84 electrons with spin and two valleys in a two-dimensional parabolic dot

N = 84 electrons with spin and two valleys have H = Σ½(pᵢ² + rᵢ²) + ΣV(rᵢⱼ) on ℝ², in oscillator units, with V = 1/r for each of 3486 pair distances r. E is the ground-state energy.

Bounds are rounded outwards (lower ones down, upper ones up). Gaps come from the printed numbers.

Filling shells gives 4 × 1 + 8 × 2 + 12 × 3 + 16 × 4 + 20 × 5 + 24 × 6 = 364 for V = 0, of which 363 is internal. Keeping fractions x of the internal kinetic energy and y of the trap leaves 363√(xy).

Tangent: convexity in r² gives 1/r ≥ 3/(2 × 4.65) − r²/(2 × 4.65³). Over 3486 pairs that uses 84 × 1/4.65³ = 0.83545 of the trap, so E ≥ 1 + 363√0.16455 + 5229/4.65, at least 1272.76.

Pairs: give them 0.2 of the kinetic energy and 0.87 of the trap, as 0.4p²/84 + 0.87r²/168 + 1/r each. Its levels are certified to be at least 0.3355 if even and 0.3357 if odd, and the Young diagram [4²¹] allows the most even pairs, (3486 − 714)/2 = 1386. So E ≥ 1 + 363√(0.8 × 0.13) + 1386 × 0.3355 + 2100 × 0.3357 ≥ 1288.03. Giving them everything, as Hall and Post do, yields 1269.14.

Onsager: centre a countercharge 84 on the centre of mass, ρ = 0, with surface density ∝ √(6.05² − ρ²). In the plane its potential is at least 63π(1 − ρ²/73.205)/6.05, and its self-energy is 2116.8π/6.05. Spreading each electron on a sphere of radius 6.05/√252 costs at most √252/6.05. As field energy is positive, ΣV + 0.89377 × ½Σρᵢ² ≥ 1 × (1648.791 − 220.406) up to rounding, so E ≥ 1 + 363√0.10623 + 1428.385, at least 1547.69.

From above, take the closed-shell determinant at internal frequency Ω. By relative quanta q, with 1/r in units of √(πΩ/2):
q | pairs | ⟨1/r⟩ | product
0 | 37485/128 | 1 | 292.852
1 | 41685/64 | 1/2 | 325.664
2 | 54243/128 | 1/2 | 211.887
3 | 10605/16 | 3/8 | 248.555
4 | 22365/64 | 3/8 | 131.045
5 | 15015/32 | 5/16 | 146.631
6 | 13671/64 | 5/16 | 66.753
7 | 3885/16 | 35/128 | 66.394
8 | 11529/128 | 35/128 | 24.629
9 | 4725/64 | 63/256 | 18.169
10 | 2079/128 | 63/256 | 3.997
The sum is 1536.576, so the energy is 1 + 181.5(Ω + 1/Ω) + 1925.812√Ω, and Ω = 0.31 gives E ≤ 1715.00.

Relative to the shift 1715.00 − 364, the gaps are 33% for the tangent, 32% for pairs and 12% for Onsager, so 1547.69 ≤ E ≤ 1715.00.

For other N:
N | free | tangent point | tangent bound | radius | Onsager | Ω | upper
42 | 130 | 3.75 | 403.60 | 4.9 | 465.13 | 0.35 | 538.14
83 | 358 | 4.65 | 1247.87 | 6.05 | 1516.33 | 0.31 | 1681.22
85 | 371 | 4.65 | 1298.09 | 6.1 | 1579.83 | 0.31 | 1749.56
168 | 1032 | 5.8 | 4013.25 | 7.55 | 5078.34 | 0.28 | 5461.64